Confining the equilibrium size of ¹Σu⁺ in two electrons on three charges 2/3 (line)

Two electrons move in the continuum around fixed point charges: X(1), X(2) and X(3) lie on a line in that order, with spacing R. In atomic units Ĥ = h₁ + h₂ + 1/r₁₂ + C/R, with h = −∇²/2 − (2/3)/r_X(1) − (2/3)/r_X(2) − (2/3)/r_X(3). Here C/R is the centres' exact repulsion, so C is 2·(4/9)/1 + (4/9)/2 ≈ 1.111. The point group is D∞h, of whose rotations about the z axis only multiples of 45° are used to sort the states. E(R) is the lowest level in ¹Σu⁺ (transforming like z). Where is its minimum, with the shape held fixed?

Bounds are rounded outwards (lower ones down, upper ones up), C is rounded down in the bound for small R, and each chord's constant term comes from its rounded slope. Gaps and percentages come from the printed numbers, and the gaps are rounded up.

At each size, h is replaced by certified lower bounds on its levels, and 1/r₁₂ by the smaller (Q r₁₂ Q)⁻¹ on a set Q of orbital pairs. That is Bazley's lower bound on E, and it also gives a ρ below the next level. A normalized ψ of K correlated Gaussians gives the upper bound λ, with residual r = (Ĥ − λ)ψ. For a shift c that makes Ĥ + c positive, (Ĥ − E)(Ĥ − ρ)/(Ĥ + c) ≥ 0. This weighted form of Temple's inequality puts E within the gap μ(ρ + c)/(ρ − λ) of λ, for a certified μ ≥ ⟨r|(Ĥ + c)⁻¹|r⟩, rounded up far enough to cover the rounding of λ. An uncertified scan with a small basis locates the well and guides the choice of sizes. At R = 3.35, where ρ = −0.400 and c = 1.699:

K | λ | weighted gap
8 | −0.488 | 0.00958·1.299/0.088 ≤ 0.142
16 | −0.4924 | 0.00207·1.299/0.0924 ≤ 0.0292
32 | −0.49322 | 0.000400·1.299/0.09322 ≤ 0.00558
64 | −0.493365 | 4.02×10⁻⁵·1.299/0.093365 ≤ 0.000560
128 | −0.4933793 | 3.22×10⁻⁶·1.299/0.0933793 ≤ 0.0000448
256 | −0.49338028 | 4.60×10⁻⁷·1.299/0.09338028 ≤ 0.00000640

The well's lowest upper bound is U = −0.49338028, at R = 3.35. Other sizes, each with its own c, can do with fewer Gaussians where they lie well above that:

R | Bazley | ρ | K | λ | weighted gap | best lower bound L | seconds
0.8 | −0.0730 | −0.038 | 8 | −0.060 | 0.0114·2.974/0.022 ≤ 1.542 | −0.0730 | 13
1.8 | −0.4590 | −0.387 | 64 | −0.45051 | 4.56×10⁻⁵·1.706/0.06351 ≤ 0.00123 | −0.45174 | 18
2.5 | −0.4935 | −0.406 | 64 | −0.486556 | 4.49×10⁻⁵·1.44/0.080556 ≤ 0.000803 | −0.487359 | 16
2.9 | −0.4977 | −0.405 | 128 | −0.4919819 | 3.85×10⁻⁶·1.362/0.0869819 ≤ 0.0000603 | −0.4920422 | 22
3.11 | −0.4982 | −0.403 | 256 | −0.49303281 | 4.18×10⁻⁷·1.33/0.09003281 ≤ 0.00000618 | −0.49303899 | 54
3.22 | −0.4982 | −0.401 | 256 | −0.49328199 | 4.27×10⁻⁷·1.324/0.09228199 ≤ 0.00000613 | −0.49328812 | 57
3.28 | −0.4982 | −0.401 | 256 | −0.49335079 | 4.57×10⁻⁷·1.311/0.09235079 ≤ 0.00000649 | −0.49335728 | 49
3.31 | −0.4982 | −0.401 | 256 | −0.49336976 | 3.69×10⁻⁷·1.294/0.09236976 ≤ 0.00000517 | −0.49337493 | 49
3.35 | −0.4982 | −0.400 | 256 | −0.49338028 | 4.60×10⁻⁷·1.299/0.09338028 ≤ 0.00000640 | −0.49338668 | 55
3.41 | −0.4978 | −0.392 | 256 | −0.49336736 | 3.98×10⁻⁷·1.293/0.10136736 ≤ 0.00000508 | −0.49337244 | 59
3.445 | −0.4976 | −0.391 | 256 | −0.49334526 | 4.46×10⁻⁷·1.297/0.10234526 ≤ 0.00000566 | −0.49335092 | 53
3.51 | −0.4973 | −0.391 | 256 | −0.49327885 | 4.20×10⁻⁷·1.283/0.10227885 ≤ 0.00000527 | −0.49328412 | 56
3.63 | −0.4968 | −0.389 | 256 | −0.49308159 | 4.38×10⁻⁷·1.275/0.10408159 ≤ 0.00000537 | −0.49308696 | 57
3.85 | −0.4956 | −0.387 | 128 | −0.4925281 | 3.16×10⁻⁶·1.255/0.1055281 ≤ 0.0000376 | −0.4925657 | 20
4.25 | −0.4947 | −0.382 | 128 | −0.4911348 | 3.63×10⁻⁶·1.227/0.1091348 ≤ 0.0000409 | −0.4911757 | 18
4.9 | −0.4901 | −0.410 | 64 | −0.488358 | 2.98×10⁻⁵·1.174/0.078358 ≤ 0.000447 | −0.488805 | 11
6.1 | −0.4846 | −0.389 | 64 | −0.482700 | 1.87×10⁻⁵·1.199/0.093700 ≤ 0.000240 | −0.482940 | 12
8.5 | −0.4732 | −0.349 | 8 | −0.4706 | 0.00327·1.251/0.1216 ≤ 0.0337 | −0.4732 | 11
13 | −0.4624 | −0.343 | 8 | −0.4604 | 0.00286·1.302/0.1174 ≤ 0.0318 | −0.4624 | 16
20 | −0.4561 | −0.328 | 8 | −0.4541 | 0.00281·1.347/0.1261 ≤ 0.0301 | −0.4561 | 17
32 | −0.4517 | −0.309 | 8 | −0.4499 | 0.00280·1.387/0.1409 ≤ 0.0276 | −0.4517 | 18
50 | −0.4491 | −0.294 | 8 | −0.4474 | 0.00280·1.414/0.1534 ≤ 0.0259 | −0.4491 | 16
80 | −0.4475 | −0.285 | 8 | −0.4457 | 0.00280·1.432/0.1607 ≤ 0.0250 | −0.4475 | 17

Scaling lengths by R turns R²Ĥ into a kinetic energy plus R times a fixed potential, so R²E is concave and lies above its chords. Between sizes a and b, R²(E − U) is therefore at least its own chord less |U|(R − a)(b − R). Give each size with L > U the reach w = R√((L − U)/|U|), rounded down. By Cauchy–Schwarz, E stays above U between two sizes whose reaches add up to more than the step between them:

R | L − U | w | w + next w, against the step
0.8 | 0.42038028 | 0.738 | 1.26 > 1
1.8 | 0.04164028 | 0.522 | 0.798 > 0.7
2.5 | 0.00602128 | 0.276 | 0.427 > 0.4
2.9 | 0.00133808 | 0.151 | 0.2327 > 0.21
3.11 | 0.00034129 | 0.0817 | 0.1257 > 0.11
3.22 | 0.00009216 | 0.044 | 0.0663 > 0.06
3.28 | 0.00002300 | 0.0223 | 0.0331 > 0.03
3.31 | 0.00000535 | 0.0108 | —
3.35 | −0.00000640 | no reach | —
3.41 | 0.00000784 | 0.0135 | 0.04 > 0.035
3.445 | 0.00002936 | 0.0265 | 0.0755 > 0.065
3.51 | 0.00009616 | 0.049 | 0.1375 > 0.12
3.63 | 0.00029332 | 0.0885 | 0.2445 > 0.22
3.85 | 0.00081458 | 0.156 | 0.44 > 0.4
4.25 | 0.00220458 | 0.284 | 0.755 > 0.65
4.9 | 0.00457528 | 0.471 | 1.358 > 1.2
6.1 | 0.01044028 | 0.887 | 2.597 > 2.4
8.5 | 0.02018028 | 1.71 | 4.96 > 4.5
13 | 0.03098028 | 3.25 | 8.74 > 7
20 | 0.03728028 | 5.49 | 14.79 > 12
32 | 0.04168028 | 9.3 | 24.2 > 18
50 | 0.04428028 | 14.9 | 39.2 > 30
80 | 0.04588028 | 24.3 | —

For small R, uniting the centres and dropping the electrons' repulsion (1s², charge 2) gives E ≥ −4 + 1.1111/R, which is at least −0.30 up to R = 0.3. Its reach there is 0.187, and 0.925 > 0.5 joins it to R = 0.8. For large R, the lowest level of h is above −0.2391 at R = 80 and never falls on stretching (Lieb and Simon), so from there on E ≥ −0.4782 > U. Over all R, then, E is lowest between R = 3.31 and 3.41 (±1.5%). The chords there, rounded down to R²E ≥ 5.48169971 − 3.28917365R and 5.62695765 − 3.33253423R, keep E above −0.4933992 and −0.4934187, so that minimum is in [−0.4934187, −0.49338028]. The minimum is between 0.04893583 and 0.0489743 below separated centres with one 1s electron on a charge 2/3 and one 1s electron on another charge 2/3 (−2/9 − 2/9 = −4/9), a depth known to ±0.039%. Other ways of breaking up, or of changing shape, may lie lower. Bazley's bounds alone first exceed U at R = 1.8 and 4.9, going outwards.